A sum of squares for eight Majorana fermions with six couplings

The γᵢ are Hermitian, with γᵢγⱼ + γⱼγᵢ = 2δᵢⱼ, and act on 16 states, of both fermion parities. A string is a Hermitian product such as iγ₁γ₂, and squares to 1. Enclose the lowest eigenvalue E₀ of
  (a) H = γ₁γ₂γ₃γ₇ − 2γ₁γ₂γ₅γ₈ − γ₁γ₃γ₄γ₆ − 2γ₂γ₃γ₄γ₅ − γ₂γ₃γ₄γ₈ − 2γ₃γ₄γ₅γ₈
  (b) H = −3γ₁γ₂γ₃γ₇ + γ₁γ₂γ₅γ₈ + γ₁γ₃γ₄γ₆ + γ₂γ₃γ₄γ₅ − 3γ₂γ₃γ₄γ₈ − γ₃γ₄γ₅γ₈
  (c) H = 3γ₁γ₂γ₃γ₇ + 3γ₁γ₂γ₅γ₈ + 3γ₁γ₃γ₄γ₆ − γ₂γ₃γ₄γ₅ − 2γ₂γ₃γ₄γ₈ − 4γ₃γ₄γ₅γ₈

Bounds are rounded outwards (lower ones down, upper ones up). Unless stated otherwise, percentages come from the rounded numbers as printed.

(a) Giving each term its own lowest eigenvalue, E₀ ≥ −9. The aim is to write the energy as a constant plus squares A†A, whose means cannot be negative. Take
  A₁ = 2γ₂γ₃γ₄γ₅ + γ₁γ₂γ₅γ₆ + 2γ₁γ₃γ₄γ₈
    A₁² = 9 − 4γ₁γ₃γ₄γ₆ − 8γ₁γ₂γ₅γ₈
  A₂ = 2 − 4γ₃γ₄γ₅γ₈ − 3γ₁γ₂γ₄γ₅γ₇γ₈
    A₂†A₂ = 29 − 16γ₃γ₄γ₅γ₈ + 24γ₁γ₂γ₃γ₇
  A₃ = 8γ₃ + 6γ₂γ₄γ₅ + 3γ₂γ₄γ₈ − 4γ₄γ₅γ₈
    A₃†A₃ = 125 − 96γ₂γ₃γ₄γ₅ − 48γ₂γ₃γ₄γ₈ − 64γ₃γ₄γ₅γ₈
Let W = 12A₁² + 2A₂†A₂ + A₃†A₃, and compare it with the energy term by term:
operator | coefficient in W | in 48H
γ₁γ₂γ₃γ₇ | 2·24 = 48 | 48
γ₁γ₂γ₅γ₈ | 12·(−8) = −96 | −96
γ₁γ₃γ₄γ₆ | 12·(−4) = −48 | −48
γ₂γ₃γ₄γ₅ | −96 | −96
γ₂γ₃γ₄γ₈ | −48 | −48
γ₃γ₄γ₅γ₈ | 2·(−16) − 64 = −96 | −96
1 | 12·9 + 2·29 + 125 = 291 | 0
So 48H = W − 291. As ⟨W⟩ ≥ 0, E₀ ≥ −97/16 = −6.0625.

For an upper bound, start from the uniform mixture with γ₂γ₃γ₄γ₅ = γ₁γ₂γ₅γ₈ = 1, γ₁γ₂γ₃γ₇ = −1. With c = cos θ and s = sin θ, U = exp(iθG/2) has U†PU = cP + i·sPG if P anticommutes with G. Apply U in turn for
  G = iγ₂γ₈, c₁ = 4/5, s₁ = −3/5
  G = iγ₂γ₃γ₄γ₅γ₆γ₈, c₂ = 15/17, s₂ = 8/17
  G = iγ₅γ₈, c₃ = 15/17, s₃ = 8/17
Only products of the fixed strings have nonzero means in the starting state, so ⟨γ₁γ₂γ₃γ₇⟩ = −c₁ = −4/5, ⟨γ₁γ₂γ₅γ₈⟩ = c₂ = 15/17, ⟨γ₁γ₃γ₄γ₆⟩ = s₂ = 8/17, ⟨γ₂γ₃γ₄γ₅⟩ = c₁c₃ = 12/17, ⟨γ₂γ₃γ₄γ₈⟩ = c₁s₃ = 32/85, ⟨γ₃γ₄γ₅γ₈⟩ = −s₁ = 3/5. This gives ⟨H⟩ = −4/5 − 2·(15/17) − 8/17 − 2·(12/17) − 32/85 − 2·(3/5) = −512/85 ≤ −6.0235.

Hence −6.0625 ≤ E₀ ≤ −6.0235, a gap of 0.65% of the trial energy's depth below the spectrum's mean (at 0). Numerically (uncertified) E₀ ≈ −6.0403, so the lower bound has 57% of the slack. Of the unrounded lower bound's slack in the ground state, in shares rounded to add up, the squares in turn hold 63%, 32%, 5%.

(b) Term by term, E₀ ≥ −10. Take
  A₁ = 6 − 6γ₁γ₂γ₃γ₇ − γ₃γ₄γ₅γ₈
    A₁² = 73 − 72γ₁γ₂γ₃γ₇ − 12γ₃γ₄γ₅γ₈
  A₂ = 3γ₁ + 2γ₃γ₄γ₆ + 2γ₂γ₅γ₈
    A₂†A₂ = 17 + 12γ₁γ₃γ₄γ₆ + 12γ₁γ₂γ₅γ₈
  A₃ = 6iγ₁γ₃γ₄ − 2iγ₁γ₂γ₅ + 6iγ₁γ₂γ₈ + iγ₁γ₅γ₈
    A₃² = 77 + 24γ₂γ₃γ₄γ₅ − 72γ₂γ₃γ₄γ₈ − 12γ₃γ₄γ₅γ₈
Let W = A₁² + 2A₂†A₂ + A₃²:
operator | in W | in 24H
γ₁γ₂γ₃γ₇ | −72 | −72
γ₁γ₂γ₅γ₈ | 2·12 = 24 | 24
γ₁γ₃γ₄γ₆ | 2·12 = 24 | 24
γ₂γ₃γ₄γ₅ | 24 | 24
γ₂γ₃γ₄γ₈ | −72 | −72
γ₃γ₄γ₅γ₈ | −12 − 12 = −24 | −24
1 | 73 + 2·17 + 77 = 184 | 0
So 24H = W − 184. Thus E₀ ≥ −23/3 ≥ −7.6667.

For an upper bound, start from the uniform mixture with γ₁γ₂γ₃γ₇ = γ₂γ₃γ₄γ₈ = 1, γ₁γ₂γ₅γ₈ = −1. Apply U in turn for
  G = iγ₂γ₃γ₄γ₅γ₆γ₈, c₁ = 21/29, s₁ = 20/29
  G = iγ₅γ₈, c₂ = 24/25, s₂ = 7/25
  G = iγ₂γ₅, c₃ = 40/41, s₃ = 9/41
Then ⟨γ₁γ₂γ₃γ₇⟩ = c₃ = 40/41, ⟨γ₁γ₂γ₅γ₈⟩ = −c₁ = −21/29, ⟨γ₁γ₃γ₄γ₆⟩ = −s₁ = −20/29, ⟨γ₂γ₃γ₄γ₅⟩ = −s₂ = −7/25, ⟨γ₂γ₃γ₄γ₈⟩ = c₂c₃ = 192/205, ⟨γ₃γ₄γ₅γ₈⟩ = c₂s₃ = 216/1025. This gives ⟨H⟩ = −3·(40/41) − 21/29 − 20/29 − 7/25 − 3·(192/205) − 216/1025 ≤ −7.6411.

Hence −7.6667 ≤ E₀ ≤ −7.6411, a gap of 0.34% of the trial energy's depth below the spectrum's mean (at 0). Numerically E₀ ≈ −7.6571, so the upper bound has 63% of the slack. The squares hold 3%, 26%, 71%.

(c) Term by term, E₀ ≥ −16. Take
  A₁ = 3 − γ₂γ₃γ₄γ₅ − 2γ₂γ₃γ₄γ₈ − 2γ₃γ₄γ₅γ₈
    A₁² = 18 − 6γ₂γ₃γ₄γ₅ − 12γ₂γ₃γ₄γ₈ − 12γ₃γ₄γ₅γ₈
  A₂ = 2 + 3γ₁γ₂γ₅γ₈ + 2γ₂γ₃γ₄γ₅γ₆γ₈
    A₂†A₂ = 17 + 12γ₁γ₂γ₅γ₈ + 12γ₁γ₃γ₄γ₆
  A₃ = 4γ₃ + 3γ₁γ₂γ₇ − 2γ₄γ₅γ₈
    A₃†A₃ = 29 + 24γ₁γ₂γ₃γ₇ − 16γ₃γ₄γ₅γ₈
Let W = 4A₁² + 6A₂†A₂ + 3A₃†A₃:
operator | in W | in 24H
γ₁γ₂γ₃γ₇ | 3·24 = 72 | 72
γ₁γ₂γ₅γ₈ | 6·12 = 72 | 72
γ₁γ₃γ₄γ₆ | 6·12 = 72 | 72
γ₂γ₃γ₄γ₅ | 4·(−6) = −24 | −24
γ₂γ₃γ₄γ₈ | 4·(−12) = −48 | −48
γ₃γ₄γ₅γ₈ | 4·(−12) + 3·(−16) = −96 | −96
1 | 4·18 + 6·17 + 3·29 = 261 | 0
So 24H = W − 261. Thus E₀ ≥ −87/8 = −10.875.

For an upper bound, start from the uniform mixture with γ₁γ₃γ₄γ₆ = γ₁γ₂γ₃γ₇ = −1, γ₂γ₃γ₄γ₈ = 1. Apply U in turn for
  G = iγ₂γ₅, c₁ = 4/5, s₁ = 3/5
  G = iγ₂γ₃γ₄γ₅γ₆γ₈, c₂ = 21/29, s₂ = −20/29
  G = iγ₅γ₈, c₃ = 15/17, s₃ = −8/17
Then ⟨γ₁γ₂γ₃γ₇⟩ = −c₁ = −4/5, ⟨γ₁γ₂γ₅γ₈⟩ = s₂ = −20/29, ⟨γ₁γ₃γ₄γ₆⟩ = −c₂ = −21/29, ⟨γ₂γ₃γ₄γ₅⟩ = −c₁s₃ = 32/85, ⟨γ₂γ₃γ₄γ₈⟩ = c₁c₃ = 12/17, ⟨γ₃γ₄γ₅γ₈⟩ = s₁ = 3/5. This gives ⟨H⟩ = 3·(−4/5) + 3·(−20/29) + 3·(−21/29) − 32/85 − 2·(12/17) − 4·(3/5) = −5339/493 ≤ −10.8296.

Hence −10.875 ≤ E₀ ≤ −10.8296, a gap of 0.42% of the trial energy's depth below the spectrum's mean (at 0). Numerically E₀ ≈ −10.8318, so the lower bound has 95% of the slack. The squares hold 21%, 17%, 62%.